Ground state of 3 logarithmic charges on the interval (−1, 1) beside 3 fixed charges

3 classical unit charges move on the interval (−1, 1), with the pair energy −ln|x − x′|. Each also has the energy U(x) = −(1/2) ln|x + 1| − 3 ln|x| − 3 ln|x − 1|, from a charge 1/2 fixed at −1, a charge 3 fixed at 0 and a charge 3 fixed at 1. Find the lowest energy E₀, and how many charges lie on each side of 0.

Bounds, including the cost of any other n, are rounded outwards (lower ones down, upper ones up). Gaps come from the printed bounds.

With the order fixed, and the number n of charges left of 0, every term is convex, so the energy lies above its tangent plane and a stationary point is that sector's minimum. Following Stieltjes, let y = Π(x − x_i). The force on x_i from the other mobile charges is y″/(2y′), and must equal U′ = −(1/2)/(x + 1) − 3/x − 3/(x − 1). So (x³ − x)y″ + (13x² + 5x − 6)y′ vanishes at all 3 zeros of y, and is a multiple of y. The leading power fixes the factor as 45x + λ, with λ still free.

Moving 45xy to the left leaves a tridiagonal eigenvalue problem for λ:
1 ↦ −45x
x ↦ −32x² + 5x − 6
x² ↦ −17x³ + 10x² − 14x
x³ ↦ 15x³ − 24x²
The leading minors of λ minus this matrix, by the three-term recursion, are
λ
λ² − 5λ − 270
λ³ − 15λ² − 668λ + 2700
λ⁴ − 30λ³ − 851λ² + 14760λ + 69660

The last has 4 real roots. Each gives a y with a different n, as isolating its zeros in interval arithmetic shows, so every sector is covered. Σx and E use the unrounded zeros.
λ | Σx | zeros | n | E, at least
−24.523 | −2.325 | −0.963, −0.811, −0.551 | 3 | 4.407315
−3.959 | −1.115 | −0.95, −0.736, 0.571 | 2 | 4.4277
17.516 | 0.148 | −0.92, 0.398, 0.67 | 1 | 8.5080
40.965 | 1.527 | 0.286, 0.51, 0.731 | 0 | 17.0143
Each sector attains its E, so 4.407315 ≤ E₀ ≤ 4.407316, with n = 3. Any other n costs at least 0.020 more. For n = 3, y ≈ x³ + 2.325x² + 1.758x + 0.4302.

Cluster bounds, for comparison. Averaging over all subsets of m charges, E is 6/(m(m − 1)) times the mean energy of a subset in the weaker field tU, with t = (m − 1)/2. The same equation gives a subset's minimum. The last column is the gap per pair, relative to the unit coupling.
m | t | best positions | minimum | factor | lower bound | gap
2 | 1/2 | −0.952, −0.598 | 1.16404 | 3 | 3.492 | 31%